Raising a lower bound with T1 and T2 operators, a few at a time: 6 electrons in 5 orbitals of lithium acetylide with its C2–C3–H angle at 125°

Lithium acetylide (C₂HLi, SMILES [Li]C#C, with its heavy atoms numbered from the left), with its C2–C3–H angle set to 125°. It lies in the xy plane. Bond lengths in Å: C2–C3 1.21. We keep 6 electrons in 5 localized RHF/cc-pVDZ orbitals, and freeze the other 10. Filled in the mean field: 1 = σ(C2–C3), 2 = π(C2–C3), 3 = πz(C2–C3). Empty: 4 = πz*(C2–C3), 5 = σ*(C2–C3).

Let a_p and b_p remove an up and a down electron from orbital p, and E_pq = a_p†a_q + b_p†b_q. Then H = Σ h_pq E_pq + ½ Σ (pq|rs) (E_pq E_rs − δ_qr E_ps) is defined by these rounded integrals, with h_pq = h_qp and (pq|rs) = (qp|rs) = (rs|pq). Any others are set to zero. That can drop small repulsion integrals, apart from their mean field, which we add to h. With that and the rounding, this H is only a model of the active space. Energies are in millihartree.
h11 = −3630, h22 = −2547, h33 = −2558, h44 = −2318, h55 = −1993, h12 = −66, h15 = 34, h25 = −79, h34 = 42
(11|11) = 771, (11|22) = 509, (11|33) = 527, (11|44) = 538, (11|55) = 698, (22|22) = 464, (22|33) = 410, (22|44) = 439, (22|55) = 498, (33|33) = 454, (33|44) = 471, (33|55) = 507, (44|44) = 520, (44|55) = 545, (55|55) = 685
(12|12) = 69, (13|13) = 78, (14|14) = 30, (15|15) = 128, (23|23) = 20, (24|24) = 22, (25|25) = 30, (34|34) = 128, (35|35) = 29, (45|45) = 46
(11|12) = 32, (11|15) = 3, (11|25) = 28, (11|34) = 3, (22|15) = −23, (22|25) = 17, (22|34) = −31, (33|12) = 15, (33|15) = 5, (33|25) = 15, (33|34) = 8, (44|12) = 11, (44|15) = −2, (44|25) = 13, (44|34) = −2, (55|12) = 25, (55|15) = 3, (55|25) = 20, (55|34) = 3
(12|15) = 18, (12|34) = 19, (13|23) = −3, (13|24) = 18, (13|35) = 2, (13|45) = 54, (14|23) = 9, (14|24) = −6, (14|35) = 29, (15|25) = 11, (15|34) = 96, (23|24) = −7, (23|35) = 6, (23|45) = −2, (24|35) = −3, (24|45) = 13, (25|34) = 12

E₀ is the lowest energy of this finite-basis H for 6 electrons with total spin 0. ⟨H⟩ is linear in the moments γ_pq = ⟨E_pq⟩ and Γ(pq|rs) = ⟨E_pq E_rs⟩ − δ_qr γ_ps, the spin-free one- and two-electron reduced density matrices (RDMs). As H is real, we can take the state to be real, with γ_pq = γ_qp and Γ(pq|rs) = Γ(rs|pq) = Γ(qp|sr). Minimizing ⟨H⟩ over all values of the moments that meet a chosen set of necessary conditions is a semidefinite program, and gives a lower bound (the variational 2-RDM method, or bootstrap).

Our operators are the excitations E_pq, the triplet excitations M_pq = √6 b_p†a_q, the singlet pairs S_pq = b_q a_p + b_p a_q, the triplet pairs T_pq = √6 a_q a_p, the hole pairs S† and T†, and c_p = √2 a_p and c†. The square roots only clear fractions. Averaging a state over all directions of its spin leaves γ and Γ unchanged, so we always do so, for trial states too. Then γ and Γ determine the averages of our operators' products, through ⟨a_p†a_q⟩ = γ_pq/2, ⟨a_p†b_r†b_s a_q⟩ = [2Γ(pq|rs) + Γ(ps|rq)]/6 and ⟨a_p†a_r†a_s a_q⟩ = [Γ(pq|rs) − Γ(ps|rq)]/6, and the same with a and b exchanged.

The N-representability conditions that we impose are:
- Sum rules, two for the number of electrons and one for the total spin: Σ γ_pp = 6, Σ_r Γ(pq|rr) = 5γ_pq and Σ_r Γ(pr|rq) = −γ_pq.
- The square O†O has ⟨O†O⟩ ≥ 0 for every real combination O of the operators in a chosen basis, so that their moment matrix ⟨A†B⟩ is positive semidefinite. It has a block for each type of operator, and the constant 1 counts as type E. Complete blocks give the P (S, T), Q (S†, T†) and G (E, M) conditions.

For a cubic operator O, the three-body terms cancel in the anticommutator {O†, O} = O†O + OO†, which we take as its square. So ⟨{O†, O}⟩ ≥ 0 is one more condition on the same moments (Erdahl). Cubic operators in the basis get blocks of their own, with entries ⟨{A†, B}⟩. The blocks Ec and Ma hold the products E_pq c_r (spin 1/2) and M_pq a_r (spin 3/2), and if complete they give the T2 condition. Sc and Ta hold S_pq c_r (spin 1/2) and T_pq a_r (spin 3/2), and give T1. Not all are independent, as S_pq c_r + S_qr c_p + S_rp c_q = 0. As in the T2′ condition, block Ec can also take linear operators L′ and L″, through ⟨(O + L′)†(O + L′) + (O + L″)(O + L″)†⟩ ≥ 0. We still write this as ⟨{O†, O}⟩, counting L′ and L″ among O's terms and marking them, as in c1′ and c1″.

This H is small enough to diagonalize, so we do that first. To make a trial state, we take the main kets of the exact lowest state, and optimize and round their amplitudes. This trial state, which we don't normalize, gives an upper bound. In its kets, pq creates the singlet pair a_p†b_q† + a_q†b_p†, and pp creates a_p†b_p†.
ψ = 1000|11 22 33⟩ − 146|11 22 44⟩ − 37|22 33 55⟩ − 23|11 33 44⟩ − 21|15 22 34⟩ + 19|13 22 45⟩ − 12|22 33 44⟩ − 11|11 22 55⟩ − 11|11 33 55⟩ + 9|22 44 55⟩ − 8|11 25 34⟩ − 5|11 22 34⟩ − 4|12 33 44⟩ + 4|12 33 55⟩ − 2|11 23 45⟩ + 2|11 44 55⟩ − |12 44 55⟩
Its energy is U ≈ −10368.149, and its correlation energy, counted from its first ket, is 37. The orbitals hold 1.99, 2.00, 1.95, 0.05 and 0.01 electrons. By the gap we mean U minus the lower bound, and by a gain or loss a rise or fall of the lower bound. We also use E₀ to judge our progress and decide when to stop.

We start with every linear and quadratic operator in the basis. The bound is then −10369.048.

At each step we look for single operators or small groups that would rule out the current minimizer, and shortlist them, mainly by cheap estimates that use ψ. We try each candidate by solving again, and keep the one that raises the bound most per operator. Those that we show or work through are picked afterwards: the winner, and a sample that favours large gains and violations. Choices are made before rounding, and ties or very near ties are broken arbitrarily. Gains, losses and computed bounds follow from the rounded gaps, so a very small gain or loss shows as zero. Moments, matrix entries, weights and other diagnostics are each rounded from unrounded values, so they can disagree in the last digits, or show as zero when small. Numbers are computed in floating point unless they are called proved. Proved bounds are rounded outwards, and the windows between them come from the printed numbers, as do percentages. By the minimizer we mean the optimal moments, taken near their analytic centre if they aren't unique.

The dual solution is a certificate: it writes ⟨H⟩ as the bound plus nonnegative terms, such as weighted squares. A term's slack is its value in ψ, so the slacks add up to the gap and show where the bound, or ψ, falls short. In a tight certificate, an operator's square can therefore have a large weight only if the operator nearly annihilates ψ. A certificate's split into squares isn't unique, so squares that we quote in different places can come from different splits. In tables, O combines the new operators, and perhaps some already in the basis, so that its square has a negative average at the minimizer.

Step 1. The gap is 0.899. We try 24 candidates, and show 10.
Slack in each block or other part of the certificate, leaving out any that rounds to zero: E 0.53, M 0.10, S 0.04, S† 0.06, T† 0.17.
The off-diagonal moments that lower the minimizer's energy most, relative to ψ, are Γ(14|35) = −0.007 (0.004 in ψ; coefficient 58 in ⟨H⟩, counting every term with this moment), Γ(15|15) = −0.079 (−0.074 in ψ; coefficient 128 in ⟨H⟩), Γ(34|34) = −0.289 (−0.285 in ψ; coefficient 128 in ⟨H⟩) and Γ(15|34) = −0.1220 (−0.1197 in ψ; coefficient 192 in ⟨H⟩).
add | O | ⟨{O†, O}⟩ | in ψ | gain
E14c2 | E14c2 | −0.00028 | 0.0016 | 0.001
E41c5 | E41c5 | −0.0022 | 0.0018 | 0.051
M11a5, M33a5 | M11a5 + 0.5 M33a5 | −0.0024 | 0.00035 | 0.067
M11a5, M44a5 | M44a5 − 0.9 M11a5 | −0.0072 | 0.0012 | 0.039
M22a4 | M22a4 | −0.00054 | 0.00061 | 0.008
M41a5 | M41a5 | −0.00029 | 0.0028 | 0.003
S14c3 | S14c3 | −0.0012 | 0.0024 | 0.008
S22c1, S55c1 | S55c1 + 0.02 S22c1 | −0.0031 | 0.0030 | 0.082
S44c1, S55c1 | S55c1 − 0.1 S44c1 | −0.0013 | 0.0016 | 0.030
S55c1 | S55c1 | −0.00070 | 0.0033 | 0.008
We keep E41c5, which takes two electrons from σ(C2–C3) and σ*(C2–C3) and puts one into πz*(C2–C3).

Step 2. The gap is 0.848. We try 55 candidates, and show 6.
Gains from some candidates: E33c3, E43c4, E44c3, E45c2 and c3′ → 0.063; M11a3, M31a2 and M41a5 → 0.033; M11a3 and M41a5 → 0.015; M31a5 and M54a5 → 0.027; M41a5 → 0.001; S11c5, S15c2, S22c5, S33c5 and S34c1 → 0.104.
A larger group can help where its members can't. So when progress is slow, we may also add many of a block's operators at once, and repeatedly drop those that the certificate needs least. Of the groups along the way that are small enough for one step (never over 14) and keep over 15% of the gain that the pruning starts with, we take the one that gains most per operator. Blocks that are hardly violated or lack fewer than four operators are left out. A dash means that the operators added gain too little to be worth pruning, or that pruning left no such group. In block Ec the pruning starts from only 64 of the missing operators.
block | lowest eigenvalue if complete | missing operators | gain from all | group left by pruning | its gain | per operator
Ec | −0.0046 | 134 | 0.825 | E11c1, E31c3, E33c1, E35c4, E43c5, E45c3, c1′ | 0.122 | 0.017
Ma | −0.0046 | 50 | 0.692 | M11a3, M31a2, M41a5, M43a4 | 0.141 | 0.035
Sc | −0.0058 | 50 | 0.636 | S11c5, S13c4, S14c5, S22c5, S24c1, S25c1, S33c5, S35c1 | 0.194 | 0.024
We keep M11a3, M31a2, M41a5 and M43a4.

Step 3. The gap is 0.707. We try 25 candidates, and show 9.
(a) The minimizer has Γ(11|44) = 0.0930 (0.0902 in ψ) and Γ(44|55) = 0.0064 (0.0052 in ψ). For A = M41a5, B = M11a3 and C = M42a5,
⟨{A†, A}⟩ = 3γ44 − 2Γ(11|44) + Γ(11|55) − Γ(14|41) − Γ(15|51) − 2Γ(44|55) − Γ(45|54) = 0.00163
⟨{A†, B}⟩ = −Γ(13|54) − 2Γ(14|53) = 0.00185, ⟨{B†, B}⟩ = 3γ11 − 3Γ(11|11) − Γ(11|33) − 2Γ(13|31) = 0.0047
⟨{A†, C}⟩ = −2Γ(12|44) + Γ(12|55) − Γ(14|42) − Γ(15|52) = −0.0043, ⟨{B†, C}⟩ = 0, ⟨{C†, C}⟩ = 3γ44 − 2Γ(22|44) + Γ(22|55) − Γ(24|42) − Γ(25|52) − 2Γ(44|55) − Γ(45|54) = 0.0128
So O = A − 0.4B + 0.3C has ⟨{O†, O}⟩ = −0.00053, against 0.0011 in ψ.
Adding M42a5 gains 0.024.
(b) The minimizer has Γ(11|44) = 0.0930 (0.0902 in ψ) and Γ(44|55) = 0.0064 (0.0052 in ψ). For A = M41a5, B = M11a3, C = M12a3 and D = M31a2,
⟨{A†, A}⟩ = 3γ44 − 2Γ(11|44) + Γ(11|55) − Γ(14|41) − Γ(15|51) − 2Γ(44|55) − Γ(45|54) = 0.001627
⟨{A†, B}⟩ = −Γ(13|54) − 2Γ(14|53) = 0.001853, ⟨{B†, B}⟩ = 3γ11 − 3Γ(11|11) − Γ(11|33) − 2Γ(13|31) = 0.00473
⟨{A†, C}⟩ = 0, ⟨{B†, C}⟩ = −3Γ(11|12) + Γ(12|33) − Γ(13|32) = −0.00013, ⟨{C†, C}⟩ = 3γ11 − 2Γ(11|22) − 2Γ(11|33) − Γ(12|21) − Γ(13|31) + Γ(22|33) − Γ(23|32) = 0.0103
⟨{A†, D}⟩ = −Γ(23|45) − 2Γ(25|43) = −0.00892, ⟨{B†, D}⟩ = −3Γ(13|23) = 0.00475, ⟨{C†, D}⟩ = 3Γ(13|13) = 0.0079, ⟨{D†, D}⟩ = 3γ33 + Γ(11|22) − 2Γ(11|33) − Γ(12|21) − Γ(13|31) − 2Γ(22|33) − Γ(23|32) = 0.1337
So O = A − 0.5B − 0.1C + 0.09D has ⟨{O†, O}⟩ = −0.000046, against 0.00079 in ψ.
Adding M12a3 gains 0.004.
Gains from other candidates: M21a3 → 0.027; M22a3 → 0.022; M22a4 → 0.005; M31a5 → 0.001; M51a4 → 0.004; M53a5 → 0.022; S13c2 and S45c2 → 0.011.
We keep M21a3, which takes two electrons from σ(C2–C3) and πz(C2–C3) and puts one into π(C2–C3). Since M21a3 puts an electron into the nearly full π(C2–C3), and its adjoint puts an electron into the nearly full σ(C2–C3), both nearly annihilate ψ, and its square averages to only 0.0072 there. The new certificate has M21a3 in the square of M41a5 − 0.88 M11a3 − 0.36 M43a4 + 0.23 M21a3 + …, with weight 64, and its cross terms with M21a3 supply −77 of the coefficient −132 of γ12 in ⟨H⟩.

Step 4. The gap is 0.680. We try 23 candidates, and show 8.
Terms with most slack, taking at most one from each block: the square of E34 + 0.86 E15 + 0.2 E43 − 0.21 + … with weight 217 has 0.17; the square of T15† + 0.8 T34† + 0.17 T25† + … with weight 104 has 0.07.
(a) The minimizer has Γ(55|55) = 0.0042 (0.0034 in ψ) and Γ(33|55) = 0.0118 (0.0108 in ψ). For A = M53a5, B = M51a4 and C = M14a5,
⟨{A†, A}⟩ = 3γ55 − Γ(33|55) − 2Γ(35|53) − 3Γ(55|55) = 0.01863
⟨{A†, B}⟩ = Γ(13|45) − Γ(15|43) = −0.0451, ⟨{B†, B}⟩ = 3γ55 + Γ(11|44) − 2Γ(11|55) − Γ(14|41) − Γ(15|51) − 2Γ(44|55) − Γ(45|54) = 0.141
⟨{A†, C}⟩ = −Γ(14|35) − 2Γ(15|34) = 0.242, ⟨{B†, C}⟩ = 3Γ(15|15) = −0.238, ⟨{C†, C}⟩ = 3γ11 − 2Γ(11|44) − 2Γ(11|55) − Γ(14|41) − Γ(15|51) + Γ(44|55) − Γ(45|54) = 5.83
So O = A + 0.3B − 0.03C has ⟨{O†, O}⟩ = −0.00073, against 0.00078 in ψ.
Adding M14a5, M51a4 and M53a5 gains 0.087, and separately they gain 0.013, 0.001 and 0.011.
(b) The minimizer has γ44 = 0.0495 (0.0479 in ψ) and γ55 = 0.0088 (0.0082 in ψ). For A = S45c2 and B = S13c2,
⟨{A†, A}⟩ = 4 − 2γ22 − 2γ44 − 2γ55 + Γ(22|44) + Γ(22|55) + 2Γ(44|55) + 2Γ(45|54) = 0.0142
⟨{A†, B}⟩ = 2Γ(14|35) + 2Γ(15|34) = −0.243, ⟨{B†, B}⟩ = 4 − 2γ11 − 2γ22 − 2γ33 + Γ(11|22) + 2Γ(11|33) + 2Γ(13|31) + Γ(22|33) = 3.90
So O = A + 0.06B has ⟨{O†, O}⟩ = −0.00092, against 0.00019 in ψ.
Adding S13c2 and S45c2 gains 0.010, though neither helps alone.
Gains from other candidates: M12a3 and M22a3 → 0.048; M14a5 → 0.013; M22a3 → 0.011; M31a5 → 0.002; M42a5 → 0.005; M53a5 → 0.011.
We keep M14a5, M51a4 and M53a5. To see why M53a5 and M14a5 go together, note that (M53a5)†|15 22 34⟩ = −(M14a5)†|11 22 33⟩ and (M53a5)†|13 22 45⟩ = (M14a5)†|11 22 33⟩. In ψ, |15 22 34⟩, |13 22 45⟩ and |11 22 33⟩ have amplitudes −21, 19 and 1000, so they cancel in the adjoint of M53a5 − 0.04 M14a5. Its square averages to 0.010 in ψ, against 0.019 for M53a5 alone. The new certificate has M14a5 in the square of M11a3 − 0.74 M41a5 + 0.66 M53a5 − 0.03 M14a5 + …, with weight 88.

Step 5. The gap is 0.593. We try 23 candidates, and show 11.
(a) The minimizer has Γ(11|44) = 0.0921 (0.0902 in ψ) and Γ(44|55) = 0.0064 (0.0052 in ψ). For A = M41a5, B = M42a5 and C = M53a5,
⟨{A†, A}⟩ = 3γ44 − 2Γ(11|44) + Γ(11|55) − Γ(14|41) − Γ(15|51) − 2Γ(44|55) − Γ(45|54) = 0.00195
⟨{A†, B}⟩ = −2Γ(12|44) + Γ(12|55) − Γ(14|42) − Γ(15|52) = −0.00395, ⟨{B†, B}⟩ = 3γ44 − 2Γ(22|44) + Γ(22|55) − Γ(24|42) − Γ(25|52) − 2Γ(44|55) − Γ(45|54) = 0.0132
⟨{A†, C}⟩ = −2Γ(13|54) − Γ(14|53) = 0.0047, ⟨{B†, C}⟩ = −2Γ(23|54) − Γ(24|53) = 0.0001, ⟨{C†, C}⟩ = 3γ55 − Γ(33|55) − 2Γ(35|53) − 3Γ(55|55) = 0.020
So O = A + 0.3B − 0.2C has ⟨{O†, O}⟩ = −0.00032, against 0.0010 in ψ.
Adding M42a5 gains 0.026.
(b) The minimizer has γ44 = 0.0492 (0.0479 in ψ) and Γ(35|53) = −0.0083 (−0.0076 in ψ; coefficient 29 in ⟨H⟩). For A = S35c4 and B = S44c2,
⟨{A†, A}⟩ = 4 − 2γ33 − 2γ44 − 2γ55 + Γ(33|44) + 2Γ(33|55) + 2Γ(35|53) + Γ(44|55) = 0.00008
⟨{A†, B}⟩ = −2Γ(23|45) − 2Γ(25|43) = −0.0075, ⟨{B†, B}⟩ = 8 − 4γ22 − 8γ44 + 4Γ(22|44) + 4Γ(44|44) = 0.17
So O = A + 0.04B has ⟨{O†, O}⟩ = −0.00025, against 0.00023 in ψ.
Adding S35c4 and S44c2 gains 0.003, though neither helps alone.
(c) The minimizer has Γ(35|53) = −0.0083 (−0.0076 in ψ; coefficient 29 in ⟨H⟩) and Γ(55|55) = 0.0038 (0.0034 in ψ). For A = M33a4, B = M54a5 and C = M23a5,
⟨{A†, A}⟩ = 3γ33 − 3Γ(33|33) − Γ(33|44) − 2Γ(34|43) = 0.0040
⟨{A†, B}⟩ = Γ(33|55) + 2Γ(35|53) = −0.0052, ⟨{B†, B}⟩ = 3γ55 − Γ(44|55) − 2Γ(45|54) − 3Γ(55|55) = 0.0051
⟨{A†, C}⟩ = −2Γ(23|45) − Γ(25|43) = −0.003, ⟨{B†, C}⟩ = −Γ(23|45) − 2Γ(25|43) = −0.008, ⟨{C†, C}⟩ = 3γ22 − 2Γ(22|33) − 2Γ(22|55) − Γ(23|32) − Γ(25|52) + Γ(33|55) − Γ(35|53) = 0.14
So O = A + 0.9B + 0.1C has ⟨{O†, O}⟩ = −0.0019, against 0.00065 in ψ.
Adding M23a5, M33a4 and M54a5 gains 0.076, and separately they gain 0.003, 0.008 and 0.009.
Gains from other candidates: M11a4 → 0.012; M12a3 → 0.027; M22a4 → 0.013; M23a5 → 0.003; M24a5 → 0.003; M31a5 → 0.003; M33a4 → 0.008; M54a5 → 0.009.
We keep M12a3, which takes two electrons from π(C2–C3) and πz(C2–C3) and puts one into σ(C2–C3). Since M12a3 puts an electron into the nearly full σ(C2–C3), and its adjoint puts an electron into the nearly full π(C2–C3), both nearly annihilate ψ, and its square averages to only 0.012 there. The new certificate has M12a3 in the square of M53a5 − 0.69 M41a5 − 0.69 M11a3 − 0.28 M12a3 + …, with weight 70, and its cross terms with M12a3 supply 27 of the coefficient 30 of Γ(12|33) in ⟨H⟩.

Step 6. The gap is 0.566. We try 23 candidates, and show 9.
add | O | ⟨{O†, O}⟩ | in ψ | gain
M11a4 | M11a3 + 0.52 M53a5 + 0.29 M51a4 + 0.1 M11a4 − 0.032 M14a5 − 0.03 M31a2 | −0.00010 | 0.00050 | 0.010
M22a4 | M41a5 − 0.6 M11a3 + 0.6 M22a4 + 0.3 M21a3 + 0.13 M31a2 + 0.004 M14a5 | −0.00012 | 0.0010 | 0.006
M23a5, M33a4, M54a5 | M33a4 + 0.9 M54a5 + 0.1 M23a5 | −0.0023 | 0.00065 | 0.083
M31a3, M51a5 | M31a3 − M51a5 | −0.0025 | 0.0018 | 0.031
M31a5 | M11a3 + 0.6 M53a5 + 0.4 M31a5 + 0.3 M51a4 − 0.035 M14a5 − 0.03 M31a2 | −0.00023 | 0.00065 | 0.004
M42a5 | M41a5 + 0.3 M42a5 − 0.2 M53a5 | −0.00034 | 0.0010 | 0.021
M51a3 | M11a3 + 0.66 M53a5 + 0.32 M51a4 − 0.036 M14a5 − 0.03 M31a2 + 0.006 M51a3 | −0.00018 | 0.00059 | 0.011
S35c4 | S35c4 | −0.00043 | 0.00045 | 0.006
S35c4, S44c2 | S35c4 + 0.04 S44c2 | −0.00069 | 0.00023 | 0.018
We keep M23a5, M33a4 and M54a5.

Step 7. The gap is 0.483. We try 24 candidates, and show 8.
(a) The minimizer has Γ(33|55) = 0.0115 (0.0108 in ψ). For A = M31a5 and B = M33a4,
⟨{A†, A}⟩ = 3γ33 − 2Γ(11|33) + Γ(11|55) − Γ(13|31) − Γ(15|51) − 2Γ(33|55) − Γ(35|53) = 0.00090
⟨{A†, B}⟩ = Γ(13|54) − Γ(14|53) = −0.00262, ⟨{B†, B}⟩ = 3γ33 − 3Γ(33|33) − Γ(33|44) − 2Γ(34|43) = 0.0046
So O = A + 0.5B has ⟨{O†, O}⟩ = −0.00057, against 0.00035 in ψ.
Adding M31a5 gains 0.039.
(b) The minimizer has Γ(13|45) = −0.0221 (−0.0210 in ψ; coefficient 108 in ⟨H⟩) and Γ(34|34) = −0.2874 (−0.2845 in ψ; coefficient 128 in ⟨H⟩). For A = M31a4, B = M33a5 and C = M41a3,
⟨{A†, A}⟩ = 3γ33 − 2Γ(11|33) + Γ(11|44) − Γ(13|31) − Γ(14|41) − 2Γ(33|44) − Γ(34|43) = 0.1348
⟨{A†, B}⟩ = Γ(13|45) − Γ(15|43) = −0.04487, ⟨{B†, B}⟩ = 3γ33 − 3Γ(33|33) − Γ(33|55) − 2Γ(35|53) = 0.0194
⟨{A†, C}⟩ = −3Γ(34|34) = 0.8621, ⟨{B†, C}⟩ = Γ(14|35) + 2Γ(15|34) = −0.2445, ⟨{C†, C}⟩ = 3γ44 + Γ(11|33) − 2Γ(11|44) − Γ(13|31) − Γ(14|41) − 2Γ(33|44) − Γ(34|43) = 5.831
So O = A + 0.9B − 0.11C has ⟨{O†, O}⟩ = −0.00095, against 0.00033 in ψ.
Adding M31a4, M33a5 and M41a3 gains 0.014, though none of them helps alone.
Gains from other candidates: M11a4 → 0.007; M12a4 → 0.018; M13a5 → 0.002; M21a4 → 0.009; M24a5 → 0.003; M52a3 → 0.022.
We keep M31a5, which takes two electrons from σ(C2–C3) and σ*(C2–C3) and puts one into πz(C2–C3).

Step 8. The gap is 0.444. We try 22 candidates, and show 9.
Terms with most slack: the square of E34 + 0.81 E15 + 0.2 E43 − 0.33 + … with weight 221 has 0.17; the square of M41a5 − 0.87 M53a5 − 0.77 M11a3 + 0.35 M21a3 + … with weight 44 has 0.08.
(a) The minimizer has Γ(11|44) = 0.0913 (0.0902 in ψ) and Γ(15|34) = −0.124 (−0.120 in ψ; coefficient 192 in ⟨H⟩). For A = M12a4, B = M21a4, C = M23a5 and D = M52a3,
⟨{A†, A}⟩ = 3γ11 − 2Γ(11|22) − 2Γ(11|44) − Γ(12|21) − Γ(14|41) + Γ(22|44) − Γ(24|42) = 0.01183
⟨{A†, B}⟩ = −3Γ(12|12) = −0.00473, ⟨{B†, B}⟩ = 3γ22 − 2Γ(11|22) + Γ(11|44) − Γ(12|21) − Γ(14|41) − 2Γ(22|44) − Γ(24|42) = 0.02109
⟨{A†, C}⟩ = 0, ⟨{B†, C}⟩ = Γ(13|45) − Γ(15|43) = −0.0445, ⟨{C†, C}⟩ = 3γ22 − 2Γ(22|33) − 2Γ(22|55) − Γ(23|32) − Γ(25|52) + Γ(33|55) − Γ(35|53) = 0.1365
⟨{A†, D}⟩ = −Γ(14|35) − 2Γ(15|34) = 0.2426, ⟨{B†, D}⟩ = 0, ⟨{C†, D}⟩ = 3Γ(25|25) = −0.083, ⟨{D†, D}⟩ = 3γ55 + Γ(22|33) − 2Γ(22|55) − Γ(23|32) − Γ(25|52) − 2Γ(33|55) − Γ(35|53) = 5.84
So O = A + 0.5B + 0.15C − 0.04D has ⟨{O†, O}⟩ = −0.00030, against 0.00054 in ψ.
Adding M12a4, M21a4 and M52a3 gains 0.089, and separately they gain 0.027, 0.025 and 0.027.
(b) The minimizer has Γ(23|35) = 0.0019 (0.0000 in ψ; coefficient 12 in ⟨H⟩) and γ44 = 0.0487 (0.0479 in ψ). For A = S35c4, B = S23c4 and C = S12c5,
⟨{A†, A}⟩ = 4 − 2γ33 − 2γ44 − 2γ55 + Γ(33|44) + 2Γ(33|55) + 2Γ(35|53) + Γ(44|55) = 0.00050
⟨{A†, B}⟩ = −2γ25 + 2Γ(23|35) + 2Γ(25|33) + Γ(25|44) = 0.00112, ⟨{B†, B}⟩ = 4 − 2γ22 − 2γ33 − 2γ44 + 2Γ(22|33) + Γ(22|44) + 2Γ(23|32) + Γ(33|44) = 0.0054
⟨{A†, C}⟩ = −Γ(13|24) − Γ(14|23) = 0.00110, ⟨{B†, C}⟩ = Γ(13|54) = −0.0027, ⟨{C†, C}⟩ = 4 − 2γ11 − 2γ22 − 2γ55 + 2Γ(11|22) + Γ(11|55) + 2Γ(12|21) + Γ(22|55) = 0.0058
So O = A − 0.4B − 0.3C has ⟨{O†, O}⟩ = −0.00032, against 0.0012 in ψ.
Adding S12c5, S23c4 and S35c4 gains 0.001.
Gains from other candidates: M11a4 → 0.008; M21a4 → 0.025; M24a5 → 0.007; M32a5 → 0.025; M32a5 and M41a2 → 0.047; M41a2 → 0.022; M52a3 → 0.027.
We keep M12a4, M21a4 and M52a3. Note that M12a4|15 22 34⟩ = −M52a3|11 22 33⟩ and M12a4|13 22 45⟩ = M52a3|11 22 33⟩. In ψ, |15 22 34⟩, |13 22 45⟩ and |11 22 33⟩ have amplitudes −21, 19 and 1000, so they cancel in M12a4 − 0.04 M52a3. Its square averages to 0.0021 in ψ, against 0.012 for M12a4 alone. The new certificate has M52a3 in the square of M12a4 + 0.86 M33a4 + 0.69 M54a5 − 0.05 M52a3 + …, with weight 49.

Step 9. The gap is 0.355. We try 23 candidates, and show 11.
(a) For A = M33a4, B = M31a5, C = M13a5 and D = M51a3,
⟨{A†, A}⟩ = 3γ33 − 3Γ(33|33) − Γ(33|44) − 2Γ(34|43) = 0.004360
⟨{A†, B}⟩ = Γ(13|54) − Γ(14|53) = −0.002586, ⟨{B†, B}⟩ = 3γ33 − 2Γ(11|33) + Γ(11|55) − Γ(13|31) − Γ(15|51) − 2Γ(33|55) − Γ(35|53) = 0.00168
⟨{A†, C}⟩ = −2Γ(13|45) − Γ(15|43) = 0.02063, ⟨{B†, C}⟩ = −3Γ(13|13) = −0.01124, ⟨{C†, C}⟩ = 3γ11 − 2Γ(11|33) − 2Γ(11|55) − Γ(13|31) − Γ(15|51) + Γ(33|55) − Γ(35|53) = 0.1343
⟨{A†, D}⟩ = 2Γ(14|35) + Γ(15|34) = −0.1128, ⟨{B†, D}⟩ = −3Γ(35|35) = 0.0600, ⟨{C†, D}⟩ = 3Γ(15|15) = −0.230, ⟨{D†, D}⟩ = 3γ55 + Γ(11|33) − 2Γ(11|55) − Γ(13|31) − Γ(15|51) − 2Γ(33|55) − Γ(35|53) = 5.83
So O = A + 0.6B − 0.09C + 0.01D has ⟨{O†, O}⟩ = −0.000089, against 0.00014 in ψ.
Adding M13a5 and M51a3 gains 0.062, and separately they gain 0.005 and 0.003.
(b) The minimizer has Γ(11|44) = 0.0916 (0.0902 in ψ) and Γ(15|43) = 0.0227 (0.0218 in ψ; coefficient 192 in ⟨H⟩). For A = M11a4, B = M13a5 and C = M51a3,
⟨{A†, A}⟩ = 3γ11 − 3Γ(11|11) − Γ(11|44) − 2Γ(14|41) = 0.01953
⟨{A†, B}⟩ = Γ(13|45) − Γ(15|43) = −0.04439, ⟨{B†, B}⟩ = 3γ11 − 2Γ(11|33) − 2Γ(11|55) − Γ(13|31) − Γ(15|51) + Γ(33|55) − Γ(35|53) = 0.1343
⟨{A†, C}⟩ = −Γ(14|35) − 2Γ(15|34) = 0.2412, ⟨{B†, C}⟩ = 3Γ(15|15) = −0.230, ⟨{C†, C}⟩ = 3γ55 + Γ(11|33) − 2Γ(11|55) − Γ(13|31) − Γ(15|51) − 2Γ(33|55) − Γ(35|53) = 5.83
So O = A + 0.28B − 0.03C has ⟨{O†, O}⟩ = −0.00016, against 0.00016 in ψ.
Adding M11a4, M13a5 and M51a3 gains 0.086, and separately they gain 0.011, 0.005 and 0.003.
Gains from other candidates: M11a4 → 0.011; M11a5, M13a4 and M32a4 → 0.003; M22a4 → 0.011; M31a3, M34a5 and M43a5 → 0.003; M32a5 → 0.005; M32a5 and M41a2 → 0.023; M41a2 → 0.012; M42a5 → 0.004; S35c4 and S44c2 → 0.000.
We keep M13a5 and M51a3. Note that M54a5|15 22 34⟩ = −M51a3|11 22 33⟩. These kets have amplitudes −21 and 1000 in ψ, so they cancel in M54a5 − 0.021 M51a3. Its square averages to 0.0033 in ψ, against 0.0059 for M54a5 alone.

Steps 10 to 16, showing only what we keep:
step | gap | add | O | ⟨{O†, O}⟩ | in ψ | gain
10 | 0.293 | M11a4 | M11a4 − 0.3 M12a4 + 0.27 M13a5 − 0.03 M51a3 + 0.014 M52a3 | −0.00026 | 0.000088 | 0.024
11 | 0.269 | M41a2 | M31a5 + 0.6 M33a4 − 0.02 M23a5 − 0.006 M41a2 | −0.000065 | 0.000044 | 0.014
12 | 0.255 | M32a5 | M32a5 + 0.2 M21a4 + 0.2 M23a5 + 0.036 M41a2 − 0.01 M52a3 | −0.00028 | 0.00047 | 0.007
13 | 0.248 | M31a4, M32a4, M41a3, M43a5, M44a5 | M44a5 − 0.56 M31a4 + 0.06 M41a3 − 0.05 M32a4 + 0.04 M43a5 | −0.00057 | 0.00021 | 0.026
14 | 0.222 | M22a5 | M44a5 + 0.7 M22a5 − 0.55 M31a4 + 0.06 M41a3 − 0.05 M32a4 | −0.00021 | 0.00030 | 0.024
15 | 0.198 | M42a5 | (no short one found with round coefficients and a sizeable violation) | – | – | 0.004
16 | 0.194 | M52a4 | (no short one found with round coefficients and a sizeable violation) | – | – | 0.004

Step 17. The gap is 0.190. We try 22 candidates, and show 5.
Slack by part: E 0.089, M 0.001, S 0.018, S† 0.020, T† 0.001, Ma 0.061.
Terms with most slack: the square of E15 + 0.31 E34 + 0.15 E25 + 0.11 E43 + … with weight 648 has 0.087; the square of M12a4 + 0.49 M31a5 + 0.35 M43a4 − 0.33 M32a5 + … with weight 60 has 0.026.
Gains from some candidates: M21a5 → 0.003; M21a5, M31a3 and M33a5 → 0.007; M31a3 → 0.003; M31a3 and M33a5 → 0.004; S13c2, S44c3 and S45c2 → 0.002.
We again add many operators at once and prune them. In block Ec the pruning starts from only 64 of the missing operators.
block | lowest eigenvalue if complete | missing operators | gain from all | group left by pruning | its gain | per operator
Ec | −0.0014 | 134 | 0.168 | – | – | –
Ma | −0.00065 | 21 | 0.034 | M12a5, M13a4, M21a5, M24a5, M51a2 | 0.018 | 0.0036
Sc | −0.00078 | 50 | 0.040 | S11c2, S33c2, S35c4, S44c5, S55c1, S55c2 | 0.011 | 0.0018
We keep M12a5, M13a4, M21a5, M24a5 and M51a2.

Steps 18 and 19, showing only what we keep:
step | gap | add | O | ⟨{O†, O}⟩ | in ψ | gain
18 | 0.172 | M31a3 | (no short one found with round coefficients and a sizeable violation) | – | – | 0.004
19 | 0.168 | M11a5 | (no short one found with round coefficients and a sizeable violation) | – | – | 0.003

At steps 3, 12, 13 and 18 we also tried adding many operators at once and pruning them, but got no better small group. With 37 operators added, the bound is −10368.314 and the gap is 0.165. We stop here, after trying one more step and undoing it, because its best candidate, M21a2, M23a4 and M42a3, found by adding many operators at once and pruning them, would gain 0.005, which is only 0.0017 per operator.

Gains from completing one block: Ec → 0.143; Ma → 0.009; Sc → 0.022; Ta → 0.000.
Completing every cubic block would leave a gap of 0.022.

Call an orbital full if it holds over 1.5 electrons in ψ, empty if under 0.5, and otherwise half-full. This is what the bound loses when a whole class of operators is taken out of the basis, leaving aside the constant and any linear operators:
block | takes electrons from | puts them into | operators | loss
Ec | empty, full | empty | 1 | 0.000
Ma | full, full | full | 5 | 0.021
Ma | empty, full | full | 15 | 0.365
Ma | empty, empty | full | 2 | 0.031
Ma | full, full | empty | 5 | 0.146
Ma | empty, full | empty | 7 | 0.087
Ma | empty, empty | empty | 2 | 0.152

The sum-of-squares certificate for the conditions that we chose, rounded to rational numbers and verified in exact arithmetic, proves E₀ ≥ −10368.315. These are some of its main squares:
weight | operator | slack
707 | E15 + 0.27 E34 + 0.14 E25 + 0.1 E43 + … | 0.081
128 | M11a4 − 0.91 M54a5 − 0.72 M31a5 − 0.21 M21a3 + … | 0.008
125 | M44a5 + 0.64 M22a5 + 0.52 M13a4 − 0.51 M31a4 + … | 0.003
84 | M53a5 + 0.58 M41a5 − 0.55 M11a3 − 0.35 M33a4 + … | 0.003
62 | M43a4 + 0.51 M31a5 − 0.5 M41a5 − 0.27 M11a3 + … | 0.005
56 | M12a4 − 0.49 M54a5 + 0.45 M21a4 − 0.42 M31a5 + … | 0.017
Note that E15|15 22 34⟩ = 2 E43|11 22 33⟩ and E15|13 22 45⟩ = −E43|11 22 33⟩. In ψ, |15 22 34⟩, |13 22 45⟩ and |11 22 33⟩ have amplitudes −21, 19 and 1000, so they cancel in E15 + 0.061 E43. Its square averages to 0.0028 in ψ, against 0.010 for E15 alone.

With the trial state, we have proved −10368.315 ≤ E₀ ≤ −10368.148, a window of 0.167, or 0.45% of ψ's correlation energy. Our earlier diagonalization gave E₀ ≈ −10368.170, so the lower bound is off by 0.145 and the upper by 0.022.